Weighted clusters for the SU(4) Heisenberg model on the prismatic pentagonal lattice, J = (1, 1, 1)

SU(4) spins, each with four colours, sit on the infinite prismatic pentagonal lattice (the dual of the tiling 3³.4²). Its 2D cell has three sites (A, B1, B2), and B2(−1,0) is B2 shifted by (−1,0) cells. Each cell's five bonds form three symmetry classes:
class 1, J₁ = 1: B1–B2, B1–B2(−1,0) (making chains)
class 2, J₂ = 1: A–B1, A–B2(0,−1) (making three-site paths)
class 3, J₃ = 1: A–A(1,0) (making chains)
H = Σ J Pᵢⱼ counts each bond once. Pᵢⱼ swaps two sites' colours. Bound the ground-state energy per site, e.

Bounds are rounded outwards (lower ones down, upper ones up). Unless stated otherwise, gaps and percentages come from the printed numbers.

Let p₁, p₂, p₃ be the means of ⟨P⟩ over each class. Then e = (2/3)p₁ + (2/3)p₂ + (1/3)p₃. The contents of Young diagrams with at most four rows show p₁ ≥ −1 on a bond, p₂ ≥ −1 on a bond and 2p₂ + 2p₃ ≥ −3 on a four-arm star (A, B1, A(1,0), A(−1,0), B2(0,−1)). Multiplying by 2/3, 1/3 and 1/6 and summing gives e ≥ −1.5000.

Any state bounds e from above. These repeat a unit along the given cell vectors, perhaps with commuting or disjoint gates on top, so that interval arithmetic can evaluate them on the infinite lattice.
optimized unit | repeated by | e ≤
six unentangled spins | (2,0) (1,−1) | 10⁻⁶
three 8-site clusters | (3,1) (2,−2) | −0.6702
three 8-site clusters joined by nine 2-site gates | (3,1) (2,−2) | −0.7156

For Anderson's cluster bound, spread one cell's total couplings, 2 for p₁, 2 for p₂ and 1 for p₃, over the matching terms in a cluster, to make an operator W. Averaged over its symmetry copies, ⟨W⟩ = 3e in the ground state, so e ≥ λ/3 for its lowest eigenvalue λ. The weights can be tuned, and other terms added with weights that cancel over equivalent places, since neither changes that average. These are four of 18 clusters tried with tuned weights, each the best trade-off of bound and simplicity in its size range, except II, picked as a weaker contrast:
I, B1 with two of its three neighbours and four further sites: B1, B2, B2(−1,0), A(0,1), A(−1,1), B1(1,0), B1(−1,0)
II, A with its four neighbours and two further sites: A, B1, B2(0,−1), A(1,0), A(−1,0), B1(0,−1), B1(1,−1)
III, B1 with its three neighbours and five further sites: B1, A, B2(0,−1), B2, B2(−1,0), A(0,1), A(−1,1), B1(1,0), B1(−1,0)
IV, B1 with its three neighbours and six further sites: B1, A, B2, B2(−1,0), B1(1,0), B1(−1,0), A(1,0), A(−1,0), A(0,1), A(−1,1)

The table has certified lower bounds on e, with the number of free weights in brackets. The gap is from a row's best bound to the best trial state's energy, relative to 1.1323, that state's depth below the infinite-temperature energy 5/12.
cluster | sites | bonds by class | equal weights | tuned weights | added pair terms | added three-site terms | gap | seconds
I | 7 | 4+2+1 | −1.2674 | −1.1832 (1) | −1.1640 (3) | −1.1548 (6) | 39% | 0.5
II | 7 | 2+2+2 | −1.3221 | −1.2332 (1) | −1.1810 (3) | −1.1779 (5) | 41% | 0.5
III | 9 | 4+4+1 | −1.2999 | −1.1559 (3) | −1.1306 (7) | not run | 37% | 1
IV | 10 | 4+5+3 | −1.1126 | −1.0695 (4) | −1.0549 (12) | not run | 30% | 5
On IV, tuned weights close 11% of the gap from −1.1126 and added pair terms 3.7%.

Number the sites of IV from 1 to 10. Each row's terms share its weight evenly.
for | terms | equal weight | mean in a ground state of that W | tuned weight
p₁ | 1–3, 1–4 | 1 | −0.628 | 1.31
p₁ | 3–5, 4–6 | 1 | −0.870 | 0.69
p₂ | 1–2 | 0.4 | −0.220 | 0.68
p₂ | 3–9, 4–10 | 0.8 | −0.674 | 0.68
p₂ | 5–7, 6–8 | 0.8 | −0.701 | 0.64
p₃ | 2–7, 2–8 | 2/3 | −0.716 | 0.72
p₃ | 9–10 | 1/3 | −0.524 | 0.28
Equal weights let p₂ be −0.701 on 5–7 but −0.220 on the equivalent 1–2. Tuning gives these two terms the weights 0.32 and 0.68, and both means become −0.671 in a mixture of the tuned W's lowest states. For the Young diagrams [3,3,2,2], [3,3,3,1], [4,2,2,2], [4,3,2,1], [4,4,1,1], W's lowest levels are −3.2090, −3.1646, −3.1458, −3.0603, −2.9819, and no other sector goes below the least of them. With these rounded weights, interval Cholesky factorization proves W ≥ −3.2090, so e ≥ −1.0697. The table's −1.0695 comes from a separate certificate, with the weights tuned to seven decimals.

That optimum still tells apart operators that the lattice makes equivalent. Added terms equalize the sets (a) and (b) in turn, each the best of up to four tried, using five of the eight further free weights.
set | added terms | mean just before its turn | weight
(a) | P on 1–9, 1–10 | 0.037 | −0.01
(a) | P on 2–3, 2–4 | −0.036 | 0.06
(a) | P on 3–7, 4–8 | 0.131 | 0.1
(a) | P on 5–9, 6–10 | −0.409 | −0.15
(b) | P on 1–7, 1–8 | 0.025 | −0.11
(b) | P on 2–5, 2–6 | 0.194 | 0.06
(b) | P on 3–10, 4–9 | 0.125 | 0.05
The seven earlier weights are now 1.32, 0.68, 0.87, 0.79, 0.34, 0.82, 0.18. With this rounding, W ≥ −3.1661, so e ≥ −1.0554, a gain of 0.0143. With unrounded weights, the two steps bring 80% and 20% of the gain. The table's −1.0549 comes from a separate certificate, with all twelve free weights tuned to seven decimals.

The best lower bound is the table's entry for IV with added pair terms, whose certificate isn't printed. So −1.0549 ≤ e ≤ −0.7156, which is 0.7156 to 1.0549 below the unentangled state's 0.
uncertified mean | optimum of cluster IV | best trial state | difference × coefficient in e
p₁ | −0.5917 | −0.5023 | 0.0596
p₂ | −0.7171 | −0.4627 | 0.1696
p₃ | −0.5471 | −0.2169 | 0.1101
The last column adds up to 0.3393, which is cluster IV's gap.

Retuning cluster I, without added terms, at other values of J₂ gives these bounds, beside its uncertified means:
J₂ | e ≥ | p₁ | p₂ | p₃
0.25 | −0.9221 | −0.89 | −0.04 | −0.96
0.5 | −0.9750 | −0.73 | −0.48 | −0.98
0.75 | −1.0605 | −0.69 | −0.55 | −0.97
1.25 | −1.3339 | −0.62 | −0.92 | −0.46
1.5 | −1.4888 | −0.63 | −0.94 | −0.39
2 | −1.8061 | −0.64 | −0.96 | −0.29
Used as a trial state at another J₂, the original ground state has energy e + ((2/3)p₂)(J₂ − 1), which can't be below that row's bound. Since e ≤ −0.7156, J₂ = 0.25 gives p₂ ≤ (−0.9221 + 0.7156)/(−0.5) ≤ 0.413.